Raising a 2-RDM bound without knowing the answer: 6 electrons in 6 orbitals of triplet ethyl formate with its C1–C2–O3–C4 dihedral at 60°

Triplet ethyl formate (C₃H₆O₂, SMILES CCOC=O, with its heavy atoms numbered from the left), turned about its C2–O3 bond so that the dihedral C1–C2–O3–C4 is 60° (from 57°). Bond lengths in Å: C2–O3 1.41; C2–H9 1.10. We keep 6 electrons in 6 atom-centred combinations of ROHF/6-31G orbitals of the triplet, and freeze the other 34. They are 1 = sp(C2→O3), 2 = sp(O3→C2), 3 = sp(C2→H9), 4 = s(H9), 5 = p(O5), 6 = sp(C4).

H = Σ h_pq E_pq + ½ Σ (pq|rs)(E_pq E_rs − δ_qr E_ps), where E_pq = a_p†a_q + b_p†b_q, and a and b annihilate up and down electrons. Our bounds are for this finite model, defined by these rounded integrals, with h_pq = h_qp, (pq|rs) = (qp|rs) = (rs|pq) and all others zero. Repulsion integrals under 2 were replaced by their mean field. All energies are in millihartree.
h11 = −2382, h22 = −2711, h33 = −2352, h44 = −1877, h55 = −1778, h66 = −1762, h12 = −520, h13 = −176, h14 = −42, h15 = −24, h16 = 4, h23 = −47, h24 = −25, h25 = −24, h26 = −23, h34 = −411, h35 = −9, h36 = 18, h46 = 1, h56 = 25
(11|11) = 756, (11|22) = 524, (11|33) = 646, (11|44) = 371, (11|55) = 208, (11|66) = 246, (22|22) = 1045, (22|33) = 392, (22|44) = 269, (22|55) = 231, (22|66) = 336, (33|33) = 806, (33|44) = 490, (33|55) = 196, (33|66) = 224, (44|44) = 809, (44|55) = 172, (44|66) = 205, (55|55) = 716, (55|66) = 351, (66|66) = 566
(12|12) = 15, (13|13) = 67, (14|14) = 5, (23|23) = 3, (25|25) = 2, (26|26) = 7, (34|34) = 14, (56|56) = 5
(11|12) = 26, (11|13) = 28, (11|14) = 15, (11|16) = −11, (11|23) = 3, (11|34) = −20, (11|36) = −2, (11|46) = −4, (11|56) = −4, (22|12) = 8, (22|13) = 32, (22|14) = 14, (22|15) = 5, (22|16) = −8, (22|23) = −22, (22|24) = −4, (22|25) = −3, (22|26) = −2, (22|34) = −10, (22|36) = 7, (22|46) = −10, (22|56) = −9, (33|13) = 23, (33|14) = 4, (33|16) = −9, (33|23) = 11, (33|34) = 3, (33|46) = −5, (33|56) = −3, (44|13) = 17, (44|14) = −21, (44|16) = −3, (44|23) = 6, (44|26) = −3, (44|34) = 27, (44|45) = −2, (44|46) = −7, (44|56) = −2, (55|12) = 3, (55|13) = 6, (55|14) = 3, (55|15) = 2, (55|16) = 2, (55|25) = 2, (55|56) = 3, (66|12) = 3, (66|13) = 16, (66|14) = 5, (66|15) = 4, (66|23) = −4, (66|26) = −4
(12|13) = 8, (13|14) = −4, (13|16) = −2, (13|23) = −4, (13|26) = −4, (13|34) = 5, (14|34) = −2

We want a good lower bound on the energy E of the lowest triplet, and will compare with a trial state only at the end. The variational 2-RDM (two-electron reduced density matrix) lower bound, or bootstrap, is a semidefinite program. Its unknowns are the one- and two-body moments (expectation values), and it minimizes ⟨H⟩ under conditions that the true state meets. The moments that it finds, the minimizer, need not be those of any state. They can be taken real, and averaged over spin rotations. For an open shell, averaging over rotations makes the program smaller but the bound weaker. We start with the sum rules ⟨N⟩ = 6, ⟨E_pq N⟩ = 6⟨E_pq⟩ and ⟨S²⟩ = 2, and with ⟨O†O⟩ ≥ 0 for every O that removes two electrons (the P condition), adds two (Q) or moves one (G). At each step we try further conditions, going on to larger ones, up to a limit, if none gains much. We shortlist them by their results, and from that list keep the cheapest that gains at least two thirds as much as the best.

For orbital 1, say, α1 = a1†a1, β1 = b1†b1, α1′ = 1 − α1, n1 = E11, q1 = n1 − 1, S1 is its spin, and s1 projects on single occupation. Numbers are computed in floating point unless they are called proved. Proved bounds are rounded outwards. Unproved energies and gains can be off by 1 in their last digit, as we round them so that they add up. Working uses the printed numbers, an expectation value given without working uses the unrounded moments, and a 0 may be a small number rounded.

Step 1. P, Q and G give −9614.292. We show a few of the moments, rounded, in units of 10⁻⁴.
moment | meaning | minimizer
q1 | excess electrons in sp(C2→O3) | −2844
q2 | excess electrons in sp(O3→C2) | 2813
q3 | excess electrons in sp(C2→H9) | 1049
q1q2 | excess electrons in sp(C2→O3) times excess electrons in sp(O3→C2) | −4616
q3q4 | excess electrons in sp(C2→H9) times excess electrons in s(H9) | −4109
q1q3 | excess electrons in sp(C2→O3) times excess electrons in sp(C2→H9) | −506
S3·S4 | spin correlation of sp(C2→H9) and s(H9) | −4385
S1·S2 | spin correlation of sp(C2→O3) and sp(O3→C2) | −4009
S5·S6 | spin correlation of p(O5) and sp(C4) | 2483
E43 | an electron from sp(C2→H9) to s(H9) | 9735
E21 | an electron from sp(C2→O3) to sp(O3→C2) | 9406
E43² | a pair from sp(C2→H9) to s(H9) | 3971

Erdahl's T1 condition is ⟨O†O + OO†⟩ ≥ 0 for any sum O of products of three annihilators. The three-body terms cancel. T2 is like T1, but for products of a creator followed by two annihilators. The negative eigenvalues of the whole T1 matrix, over spin orbitals, add up to −735 in those units, with most weight on products of the orbitals 346 (10%), 126 (7%), 134 (7%) and 125 (6%). Those of T2 add up to −2826, led by 6†34 (3%), 6†12 (3%), 2†34 (3%) and 4†46 (2%).

T2′ extends T2 by letting each of its two squares add its own single annihilators, on any of the same orbitals, to O. Braces limit O to some orbitals. Three sets in braces give the orbitals for each of O's three factors. Doublet or quartet limits O to that spin.
A condition's cost is its number of Lagrange multipliers: one for an equation or inequality, and r(r + 1)/2 for each spin block with r rows, which makes 2034 for P, Q and G. Its least eigenvalue is that of its matrix at the current minimizer, in the moments' units, with a row for each distinct product of operators. Its gain is the rise in the bound when we add it and solve again.
To search for good orbitals for a type of condition, we estimate the gains of many choices, solve with up to three of the most promising, and list the best. Other candidates may just take the orbitals of a numbered test. In all we solve with 13 conditions, and list 5.
condition | cost | least eigenvalue | gain
quartet T1 on {1,2,3,4,6} | 55 | −11 | 0.204
T2′ on {1,2} | 81 | 0.18 | 0.000
quartet T2 on {1,2,4}†{1,3,4}{2,3,4} | 171 | −7.2 | 0.377
T2 on {1,2}†{1,2}{3,4} | 172 | −9.9 | 0.178
T2′ on {1,2}†{4}{2,3,4} | 181 | −9.8 | 0.122
We keep quartet T2 on {1,2,4}†{1,3,4}{2,3,4}, and the bound rises to −9613.915.

Step 2. From here on we mostly pick moments that have changed a lot, or that a test below depends on.
moment | meaning | last minimizer | minimizer
S1·S5 | spin correlation of sp(C2→O3) and p(O5) | −38 | −74
S2·S5 | spin correlation of sp(O3→C2) and p(O5) | 56 | 105
S2·S6 | spin correlation of sp(O3→C2) and sp(C4) | 107 | 133
E43 | an electron from sp(C2→H9) to s(H9) | 9735 | 9738
E63 | an electron from sp(C2→H9) to sp(C4) | −480 | −512

The negative eigenvalues of T1 add up to −725, led by 126 (9%), 125 (9%), 346 (8%) and 345 (7%). Those of T2 add up to −2812, led by 5†12 (3%), 6†12 (3%), 6†34 (3%) and 5†34 (2%).

To find the numbered tests, we scan thousands of simple inequalities at the minimizer, and pick a few that it breaks, favouring short ones with a large estimated gain.

(1) This tests the amplitude for moving an electron from p(O5) to sp(C4) with the T2 operators u = a5†a1a2, v = a6†a1a2 and w = b6†a1b2, writing (u,v) for ⟨u†v + vu†⟩.
(u,u) = ⟨α1α2α5′ + α1′α2′α5⟩ = ⟨α5 + α1α2 − α1α5 − α2α5⟩ = 5006 + 4 − 1765 − 3242 = 3
(v,v) = ⟨α1α2α6′ + α1′α2′α6⟩ = ⟨α6 + α1α2 − α1α6 − α2α6⟩ = 4994 + 4 − 1753 − 3237 = 8
(w,w) = ⟨α1β2β6′ + α1′β2′β6⟩ = ⟨β6 + α1β2 − α1β6 − β2β6⟩ = 4994 + 2671 − 1828 − 3237 = 2600
(u,v) = ⟨a6†a5 − a6†a5α1 − a6†a5α2⟩ = 6 − 3 − (−8) = 11
(u,w) = ⟨a2†b6†b2a5⟩ = 22
(v,w) = ⟨a2†b6†b2a6⟩ = −89
For O = 20u − 18v − w, (O,O) = 400(3) + 324(8) + 2600 − 720(11) − 40(22) + 36(−89) = −5612, which is impossible.

We can ask that a few orbitals have a positive reduced density matrix, with only the electron numbers and spins that the other orbitals can complete. Its higher moments are new unknowns, shared with any other condition on those orbitals. A density matrix has a row for each allowed state. Higher moments are chosen to make the least eigenvalue as large as possible, even where kept conditions share them.
We solve with 22 conditions, and list 11.
condition | cost | least eigenvalue | gain
(1) alone | 1 | – | 0.005
T2 on {5,6}†{1}{2} | 13 | −28 | 0.012
T2′ on {1,2}†{6}{1,6} | 81 | −9.7 | 0.020
T2′ on {1,2} | 81 | 3.3 | 0.000
quartet T1 | 210 | −14 | 0.121
T2 on {1,2,6}†{3,4}{4,6} | 276 | −8.6 | 0.088
quartet T2 on {1,2,3,4} | 300 | −3.8 | 0.075
density matrices of {1,2,3}, {1,2,5}, {1,2,6} and {1,3,4} | 412 | −3.0 | 0.200
quartet T2 on {1,2,3,4,6}†{1,3,4}{2,3,4} | 465 | −9.2 | 0.202
T2′ on {1,2,6}†{4,6}{3,4,6} | 640 | −10 | 0.104
T1 on {1,2,3,4,6} | 875 | −26 | 0.685
We keep T1 on {1,2,3,4,6}, and the bound rises to −9613.230.

Step 3.
moment | meaning | last minimizer | minimizer
S1·S5 | spin correlation of sp(C2→O3) and p(O5) | −74 | −55
S2·S6 | spin correlation of sp(O3→C2) and sp(C4) | 133 | 104
S3·S5 | spin correlation of sp(C2→H9) and p(O5) | 2 | 12
S3·S6 | spin correlation of sp(C2→H9) and sp(C4) | −19 | 7
E21 | an electron from sp(C2→O3) to sp(O3→C2) | 9408 | 9414

The negative eigenvalues of T1 add up to −364, led by 125 (12%), 345 (11%), 126 (7%) and 256 (4%). Those of T2 add up to −1411, led by 5†12 (4%), 5†34 (3%), 3†35 (3%) and 4†45 (3%).

(2) While p(O5) holds one electron, the other orbitals have spin ½ or 3/2, to make 1 in all. Then S5·S = ½(S² + S5² − (S − S5)²) is 1 or −½. So S5·S ≤ s5.
⟨S5·S⟩ = ⟨¾ s5 + S1·S5 + S2·S5 + S3·S5 + S4·S5 + S5·S6⟩ = ¾(9986) + (−55) + 80 + 12 + (−9) + 2478 = 9995.5
⟨s5 − S5·S⟩ = 9986 − 9995.5 = −9.5, which is impossible.

We solve with 21 conditions, and list 12. From a long list like this one we also drop some at random, but never the best of all.
condition | cost | least eigenvalue | gain
(2) alone | 1 | – | 0.017
(2) for every choice of orbitals | 6 | – | 0.017
quartet T1 | 210 | −4.7 | 0.086
quartet T2 on {2,3,4,6}†{1,3,4}{2,3,4} | 300 | −0.34 | 0.002
T2 on {3,4}†{3,5}{2,4,5} | 308 | −32 | 0.014
T2′ on {5,6}†{1,2}{1,2,6} | 321 | −25 | 0.006
quartet T2 on {1,2,3,4,6}†{1,3,4}{2,3,4} | 465 | −0.73 | 0.010
T2′ on {1,2,5} | 606 | −16 | 0.002
density matrices of {1,2,5,6} and {2,3,4,5} | 1626 | −1.0 | 0.103
T2′ on {1,2,3,4,5,6}†{1,4}{2,4} | 1656 | −12 | 0.079
all of T1 | 2695 | −35 | 0.283
T2 on {1,2,3,4}†{1,3}{1,2,3,4,5,6} | 3906 | −3.9 | 0.122
The last addition has cut the gain of quartet T2 on {1,2,3,4,6}†{1,3,4}{2,3,4} from 0.202 to 0.010. We keep all of T1, and the bound rises to −9612.947.

Step 4.
moment | meaning | last minimizer | minimizer
S1·S6 | spin correlation of sp(C2→O3) and sp(C4) | −111 | −73
S2·S5 | spin correlation of sp(O3→C2) and p(O5) | 80 | 46
S2·S6 | spin correlation of sp(O3→C2) and sp(C4) | 104 | 73
E21 | an electron from sp(C2→O3) to sp(O3→C2) | 9414 | 9415
E43 | an electron from sp(C2→H9) to s(H9) | 9741 | 9743

The negative eigenvalues of T2 add up to −52, led by 1†12 (8%), 2†12 (7%), 3†34 (4%) and 4†34 (3%).

We solve with 8 conditions, and list 6.
condition | cost | least eigenvalue | gain
density matrix of {1,3,4,6} | 813 | −0.03 | 0.040
T2′ on {1,2,3,4} | 2928 | −0.32 | 0.005
T2 on {1,2,3,4,5,6}†{1,2}{1,2,3,4} | 3093 | −0.38 | 0.005
T2′ on {1,2,3,4,6} | 10455 | −2.6 | 0.089
T2′ on {1,2,3,4,6}†{1,2,3,4,6}{1,2,3,4,5,6} | 20428 | −3.8 | 0.166
all of T2 | 27531 | −2.5 | 0.145
We keep T2′ on {1,2,3,4,6}†{1,2,3,4,6}{1,2,3,4,5,6}, and the bound rises to −9612.781.

We stop here, as the conditions have grown too costly.

How much is still missing? The bound has risen by 1.511, while the sum of T2's negative eigenvalues, in units of 10⁻⁴, has gone from −2826 to −1. But that sum can't see what T2 itself misses, so a small one doesn't mean a small gap. To know, we need an upper bound.
A configuration lists the number of electrons in each orbital. The upper bound comes from a trial state, here the lowest triplet eigenvector, at −9612.762. Its main configurations, with their weights rounded down, are 111111 31.2%, 021111 21.5%, 112011 13.3%, 022011 10.3%, 110211 8.5%, 201111 5.3%. So the gap was 1.530 and is now 0.019, with 99% of it closed.

These four additions cost 24169. Leaving out each addition in turn would lose 0.000, 0.000, 0.002 and 0.166. So T1 on {1,2,3,4,6}, for one, could now be dropped. For comparison, P, Q and G would leave 0.185 with all of T1 at a cost of 2695, or 0.011 with all of T2′ at a cost of 30201.

For the member of the multiplet with Sz = S, which S₊ annihilates, instead of the average over rotations, P, Q and G alone would cost 5772 and leave an energy gap of 0.907.

For the conditions that we kept, the Lagrange multipliers write H as a constant plus terms with nonnegative expectation values (a sum-of-squares certificate, too long to print). Rounding them and the trial state, checking in exact arithmetic and rounding the result outwards proves −9612.781 ≤ E ≤ −9612.762.
Evaluating the certificate in the trial state shows where the remaining gap is, rounded so as to add up: 0.001 in Q, 0.004 in G, 0.002 in all of T1 and 0.012 in T2′ on {1,2,3,4,6}†{1,2,3,4,6}{1,2,3,4,5,6}. The other conditions have under 0.001 each.